Closed-form bounds for a C₁₉H₁₃ radical with four hexagons in the Hubbard model

The molecule is C₁₉H₁₃, with the SMILES [CH2]C1=CC2=C3C(=CC4=CC=CC=C42)C=CC=C3C1=C. Its 19 carbons, numbered in that order, have one π orbital each, and the 22 bonds are 1–2–…–13, 14–15–16–17–18–19, 2–18, 4–13, 5–17, 6–14 and 8–13. The Hamiltonian is H = −t Σ hᵢⱼ + U Σ nᵢ↑nᵢ↓, where hᵢⱼ = Σσ (c†ᵢσ cⱼσ + h.c.) hops along a bond. Here t = 1 and U = 4, so energies are in units of t.

We bracket E₀, the lowest energy of this finite lattice model with 19 π electrons, from the bond graph and its spectrum. Working figures are rounded, while bounds come from interval arithmetic.

Bounds are rounded outwards (lower ones down, upper ones up), and working figures to the nearest. Gaps and percentages come from the printed bounds, and a percentage after “at least” is rounded down.

The graph is bipartite, with the 10 atoms 1, 3, 5, 7, 9, 11, 13, 14, 16 and 18 on one sublattice and nine on the other, so by Lieb's theorem the ground state has spin 1/2. Its adjacency matrix A has one zero eigenvalue, and the others are ±x, where y = x² solves y⁹ − 22y⁸ + 198y⁷ − 953y⁶ + 2690y⁵ − 4588y⁴ + 4680y³ − 2701y² + 767y − 72 = 0. So x = 2.5530, 2.1340, 1.8831, 1.5431, 1.3501, 1.1382, 1, 0.8439 and 0.4133. Dropping the repulsion gives E₀ ≥ −2Σx ≥ −25.718.

At half filling the repulsion equals 2Σ(nᵢ − 1)². Shared equally among each atom's bonds, it leaves 22 dimers, whose lowest states are singlets at w/2 − √(w²/4 + 4), with w the mean of 4/degree over the two ends.

degrees | bonds | w | energy ≥
1 and 3 | 2 | 8/3 | −1.0704
2 and 2 | 5 | 2 | −1.2361
2 and 3 | 8 | 5/3 | −1.3334
3 and 3 | 7 | 4/3 | −1.4416

These add up to −29.0797, worse than dropping the repulsion. Give each atom all of its repulsion and half of each hop. Its d neighbours act as one orbital with hopping √d/2, so that star's lowest energy is 1 − √(1 + d). With two of degree 1, nine of degree 2 and eight of degree 3, E₀ ≥ −2×0.4143 − 9×0.7321 − 8×1.0000 = −15.4175.

Langer and Mattis's bound splits H − 19 by spin, into two copies of Tσ + Σsᵢ(nᵢσ − ½), where Tσ is one spin's hopping and sᵢ = 2nᵢ,−σ − 1 = ±1 is conserved. With s the diagonal matrix of those signs, each is at least −½tr√(A² + 1 − (As + sA)). Changing sign on one sublattice reverses only the last term, so by concavity it can be dropped:
E₀ ≥ 19 − tr√(A² + 1) ≈ 19 − 2(2.7419 + 2.3567 + 2.1322 + 1.8388 + 1.6801 + 1.5151 + 1.4142 + 1.3085 + 1.0820) − 1 = −14.1390, and the certified bound is E₀ ≥ −14.139.

For upper bounds, let the two spins fill the negative levels of −A with opposite staggered potentials ±Δ. At Δ = 1.5, with ω = √(x² + Δ²), each eigenvalue ±x contributes −x²/ω to the hopping energy and Δ/ω to the total staggered moment.

x | eigenvalues | ω | x²/ω | Δ/ω
2.5530 | 2 | 2.9610 | 2.2012 | 0.5066
2.1340 | 2 | 2.6084 | 1.7459 | 0.5751
1.8831 | 2 | 2.4075 | 1.4729 | 0.6231
1.5431 | 2 | 2.1520 | 1.1065 | 0.6970
1.3501 | 2 | 2.0181 | 0.9032 | 0.7433
1.1382 | 2 | 1.8829 | 0.6880 | 0.7966
1.0000 | 2 | 1.8028 | 0.5547 | 0.8320
0.8439 | 2 | 1.7211 | 0.4138 | 0.8715
0.4133 | 2 | 1.5559 | 0.1098 | 0.9641
0.0000 | 1 | 1.5000 | 0.0000 | 1.0000

The hopping energy is −18.3920, and the moment per atom is m = 0.74835. Each atom's double occupancy is (1 − mᵢ²)/4, and uneven moments only lower the total, so this spin-density wave's repulsion is at most 19(1 − m²) ≈ 8.3595, and E₀ ≤ −10.032. A self-consistent unrestricted determinant reaches −10.099, with |n↑ − n↓| = 0.88 (1, 19), 0.78 (3, 7), 0.77 (9, 14, 16), 0.76 (10, 11, 12, 15), 0.68 (2, 4, 5, 13, 17, 18) and 0.67 (6, 8) on the atoms in brackets.

A product of singlets puts the six-electron ground state on the hexagons {5, 6, 14, 15, 16, 17} and {8, 9, 10, 11, 12, 13} (at most −3.6687 each) and the two-electron one on 1–2, 3–4 and 18–19 (2 − √8 = −0.8284 each), and leaves one electron on atom 7. The other seven bonds average to zero, so E₀ ≤ −9.822.

With the unrestricted determinant, −14.139 ≤ E₀ ≤ −10.099, a gap of 40% of that state's binding energy from separate atoms. A matrix-product state of bond dimension 200 reaches −12.118, so at least 49% of that gap is on the upper side. Redoing the closed-form constructions at other U gives:

U | E₀ ≥ | ≤ spin-density wave | ≤ product of singlets | gap to the best of these
0.5 | −23.596 | −23.348 | −19.847 | 1.1%
1 | −21.718 | −20.990 | −17.886 | 3.5%
2 | −18.589 | −16.375 | −14.527 | 14%
8 | −9.209 | −5.362 | −5.512 | 67%
16 | −5.201 | −2.732 | −2.859 | 82%